Weighted clusters for the spin-1/2 Heisenberg model on the bilayer square lattice, J = (−1, 0.2)

Spins 1/2 sit on the infinite bilayer square lattice. Its 2D cell has two sites (A1, A2), and A1(1,0) is A1 shifted by (1,0) cells. Each cell's five bonds form two symmetry classes:
class 1, J₁ = −1: A1–A1(1,0), A1–A1(0,1), A2–A2(1,0), A2–A2(0,1) (in a layer, making separate nets)
class 2, J₂ = 0.2: A1–A2 (rungs, making dimers)
H = Σ J Sᵢ·Sⱼ counts each bond once, with ħ = 1. Bound the ground-state energy per site, e.

Bounds are rounded outwards (lower ones down, upper ones up), and a tiny safety margin can shift even round values. Gaps and percentages come from the printed numbers.

Let c₁, c₂ be the means of ⟨S·S⟩ over each class. Then e = −2c₁ + 0.1 c₂. Adding angular momenta shows −c₁ ≥ −1/4 on a bond and c₂ ≥ −3/4 on a bond. Multiplying by 2 and 0.1 and summing gives e ≥ −0.5750.

Any state bounds e from above. These repeat a unit along the given cell vectors, perhaps with commuting or disjoint gates on top, so that interval arithmetic can evaluate them on the infinite lattice.
optimized unit | repeated by | e ≤
two unentangled spins | (1,0) (0,1) | −0.525 + 10⁻⁶
two spins with 5 commuting gates exp(−iθSᶻSᶻ), one a bond, in local axes | (1,0) (0,1) | −0.5262
one 16-site cluster | (2,2) (2,−2) | −0.5261
one 16-site cluster joined by four 4-site gates | (2,2) (2,−2) | −0.5263

For Anderson's cluster bound, spread one cell's total couplings, −4 for c₁ and 0.2 for c₂, over the matching terms in a cluster, to make an operator W. Averaged over its symmetry copies, ⟨W⟩ = 2e in the ground state, so e ≥ λ/2 for its lowest eigenvalue λ. The weights can be tuned, and other terms added with weights that cancel over equivalent places, since neither changes that average. These are six of 43 clusters tried with tuned weights, each the best trade-off of bound and simplicity in its size range, except IV, picked as a weaker contrast:
I, A1 with four of its five neighbours: A1, A1(−1,0), A1(0,1), A1(0,−1), A2
II, a class-1 bond with six of its eight neighbours: A1, A1(1,0), A2, A2(1,0), A1(0,1), A1(0,−1), A1(1,1), A1(1,−1)
III, a class-1 bond with its eight neighbours: A1, A1(1,0), A2, A2(1,0), A1(−1,0), A1(2,0), A1(0,1), A1(0,−1), A1(1,1), A1(1,−1)
IV, a class-2 bond with its eight neighbours: A1, A2, A1(1,0), A1(−1,0), A1(0,1), A1(0,−1), A2(1,0), A2(−1,0), A2(0,1), A2(0,−1)
V, a class-1 square with nine of its twelve neighbours: A1, A1(1,0), A1(1,1), A1(0,1), A2(0,1), A2, A2(1,1), A1(−1,0), A1(1,2), A1(−1,1), A1(0,2), A1(0,−1), A1(2,1)
VI, a class-1 square with its twelve neighbours: A1, A1(1,0), A1(1,1), A1(0,1), A2, A2(1,0), A2(0,1), A2(1,1), A1(−1,0), A1(0,−1), A1(2,0), A1(1,−1), A1(−1,1), A1(0,2), A1(2,1), A1(1,2)

The table has certified lower bounds on e, with the number of free weights in brackets. The gap is from a row's best bound to the best trial state's energy, relative to that energy's magnitude, 0.5263.
cluster | sites | bonds by class | equal weights | tuned weights | added pair terms | added four-site terms | gap | seconds
I | 5 | 3+1 | −0.5393 | −0.5393 (1) | −0.5393 (2) | −0.5393 (3) | 2.5% | <0.1
II | 8 | 8+2 | −0.5356 | −0.5350 (3) | −0.5347 (4) | −0.5347 (10) | 1.6% | 0.2
III | 10 | 10+2 | −0.5337 | −0.5330 (4) | −0.5326 (9) | −0.5326 (54) | 1.2% | 0.4
IV | 10 | 8+5 | −0.5370 | −0.5363 (1) | none free | none free | 1.9% | 0.3
V | 13 | 14+3 | −0.5324 | −0.5319 (7) | −0.5314 (31) | not run | 0.97% | 1
VI | 16 | 20+4 | −0.5315 | −0.5309 (3) | −0.5307 (9) | not run | 0.84% | 13
On VI, tuned weights close 12% of the gap from −0.5315 and added pair terms 3.8%. The 8 sites of II beat the 10 of IV by 0.0016.

Number the sites of III from 1 to 10. Each row's terms share its weight evenly.
for | terms | equal weight | mean in a ground state of that W | tuned weight
c₁ | 1–2 | −0.4 | 0.248 | −0.75
c₁ | 1–5, 2–6 | −0.8 | 0.249 | −0.87
c₁ | 1–7, 1–8, 2–9, 2–10 | −1.6 | 0.249 | −1.84
c₁ | 3–4 | −0.4 | 0.248 | −0.82
c₁ | 7–9, 8–10 | −0.8 | 0.250 | 0.28
c₂ | 1–3, 2–4 | 0.2 | −0.360 | 0.2
For total Sᶻ = 1, 2, 3, 4, 5, W's lowest levels are −1.0660, −1.0660, −1.0660, −1.0150, −0.9500, and no other sector goes below the least of them. With these rounded weights, interval Cholesky factorization proves W ≥ −1.0660, so e ≥ −0.5330.

That optimum still tells apart operators that the lattice makes equivalent. Added terms equalize the set below, the best of up to four tried, using two of the five further free weights.
added terms | mean beforehand | weight
S·S on 1–4, 2–3 | −0.315 | −0.152
S·S on 3–5, 4–6 | −0.307 | 0.052
S·S on 3–7, 3–8, 4–9, 4–10 | −0.309 | 0.1
The six earlier weights are now −0.124, 0.032, −0.057, −3.888, 0.037, 0.2. With this rounding, W ≥ −1.0653, so e ≥ −0.5327, a gain of 0.0003. The table's −0.5326 comes from a separate certificate, with all nine free weights tuned to seven decimals.

The best lower bound is the table's entry for VI with added pair terms, whose certificate isn't printed. So −0.5307 ≤ e ≤ −0.5263. Quantum Monte Carlo on 968 sites at temperature 1/40 gives an uncertified −0.5275 ± 0.0001, 73% of the way from the lower bound to the upper.
uncertified mean | optimum of cluster VI | best trial state | difference × coefficient in e
c₁ | 0.2493 | 0.2494 | −0.0002
c₂ | −0.3204 | −0.2757 | 0.0045
The last column adds up to 0.0043, which differs from cluster VI's gap of 0.0044 owing to rounding.

Retuning cluster V, without added terms, at other values of J₂ gives these bounds, beside its uncertified means:
J₂ | e ≥ | c₁ | c₂
−0.4 | −0.5501 | 0.25 | 0.25
−0.2 | −0.5251 | 0.25 | 0.25
0 | −0.5001 | 0.25 | 0.09
0.4 | −0.5671 | 0.25 | −0.37
0.6 | −0.6057 | 0.24 | −0.40
1 | −0.6923 | 0.23 | −0.46
Used as a trial state at another J₂, the original ground state has energy e + (0.5 c₂)(J₂ − 0.2), which can't be below that row's bound. Since e ≤ −0.5263, J₂ = 0.6 gives c₂ ≥ (−0.6057 + 0.5263)/0.2 ≥ −0.397 and J₂ = 0 gives c₂ ≤ (−0.5001 + 0.5263)/(−0.1) ≤ −0.262.